Nucleation of superconductivity at a surface in a reversing magnetic field

The linearized Ginzburg–Landau operator H = −∂²/∂x² + (−i∂/∂y − A(x))² + V(x) acts in the continuum half-plane, with ∂ψ/∂x = 0 at x = 0. The field B = A′ is 0 for 0 < x < 1.5, −0.5 for 1.5 < x < 2 and 1 for x > 2, and A(0) = 0. V is −0.5 for 1.5 < x < 2, and otherwise 0. Enclose E, the bottom of the spectrum.

Bounds are rounded outwards (lower ones down, upper ones up), and the least values of G and the parabolas' minima are rounded down. Gaps come from the printed numbers.

Here A = 0, −½x + 0.75 and x − 2.25 in turn. For ψ = e^(iky)f(x), the potential for f is (A − k)² + V, with lowest level E(k).

From above, take f = 16 − x² on 0 < x < 4, and 0 elsewhere.
x | ∫f² | ∫f′² | ∫Af² | ∫A²f²
0 to 1.5 | 55923/160 | 9/2 | 0 | 0
1.5 to 2 | 40103/480 | 37/6 | −38297/3840 | 87221/53760
2 to 4 | 1696/15 | 224/3 | 168/5 | 2998/105
The best k is ⟨A⟩ ≈ 0.0433, with energy 0.1563 + 0.0553 − 0.0019 − 0.0765 (the last from V), so E ≤ 0.134.

At k = 0, for any continuous F, expanding ∫(f′ + Ff)² ≥ 0 bounds E(k) by the least of G = F′ − F² + A² + V.
x | F | G | least
0 to 0.25 | 0.08x | 0.08 − 0.0064x² | 0.079
0.25 to 0.5 | 0.08x | 0.08 − 0.0064x² | 0.078
0.5 to 0.75 | 0.08x | 0.08 − 0.0064x² | 0.076
0.75 to 1 | 0.08x | 0.08 − 0.0064x² | 0.073
1 to 1.25 | 0.08x | 0.08 − 0.0064x² | 0.070
1.25 to 1.5 | −0.05 + 0.12x | 0.1175 + 0.012x − 0.0144x² | 0.103
1.5 to 1.75 | −0.83 + 0.64x | 0.0136 + 0.3124x − 0.1596x² | 0.071
1.75 to 2 | −1.04 + 0.76x | −0.2591 + 0.8308x − 0.3276x² | 0.092
2 to 2.25 | −0.4 + 0.44x | 5.3425 − 4.148x + 0.8064x² | 0.091
2.25 to 2.5 | −0.67 + 0.56x | 5.1736 − 3.7496x + 0.6864x² | 0.089
2.5 to 2.75 | −0.77 + 0.6x | 5.0696 − 3.576x + 0.64x² | 0.075
2.75 to 3 | −0.77 + 0.6x | 5.0696 − 3.576x + 0.64x² | 0.074
above 3 | −1.37 + 0.8x | 3.9856 − 2.308x + 0.36x² | 0.286
The boundary term has the right sign, as F(0) = 0 ≥ 0, so E(0) ≥ 0.070, against an uncertified estimate of 0.103.

Outside −2.75 ≤ k ≤ 2.5, |A − k| ≥ 2.5 for 0 ≤ x ≤ 2. Any zero of A − k then has 2.5 magnetic lengths of uniform field on each side. Cut out with Neumann ends, that oscillator starts above 0.98|B|, and the potential is higher everywhere else, so E(k) ≥ 0.98. In between, E(k) − k² is a minimum of functions linear in k, so it's concave and lies above its chords. Fine step potentials bound E(k) at each node:
k | E(k) ≥ | parabola below E back to the last node (rounded) | its minimum
−2.75 | 7.632 | – | –
0 | 0.102 | k² + 0.0118k + 0.1020 | 0.101 at −0.01
0.2 | 0.130 | k² − 0.0600k + 0.1020 | 0.101 at 0.03
1 | 0.791 | k² − 0.3738k + 0.1648 | 0.130 at 0.2
2.5 | 0.999 | k² − 3.3613k + 3.1523 | 0.327 at 1.68
The weakest stretch, 0 to 0.2, gives E ≥ 0.101.

Finite elements at k = 0.024 give E ≤ 0.102134. Adding nodes where the bound is weakest, with each E(k) bounded to five places:
nodes | weakest k | lower | gap/max abs(B) | seconds
2 | 0.51 | −3.0 | 3.1 | 0.4
4 | 0.16 | 0.078 | 0.024 | 0.7
6 | 0.02 | 0.102097 | 3.7e-5 | 1
With 6 nodes, the parabolas stay above the unrounded upper bound outside [0, 0.04], so any minimizing k lies there.

At k = 0.024, ⟨x⟩ ≈ 1.20, ⟨(A − k)²⟩ ≈ 0.0426 and E″ ≈ 1.9, and the regions hold 0.6624, 0.1644 and 0.1732 of the state (uncertified). The band dips at least 0.897 below the bulk Landau level 1.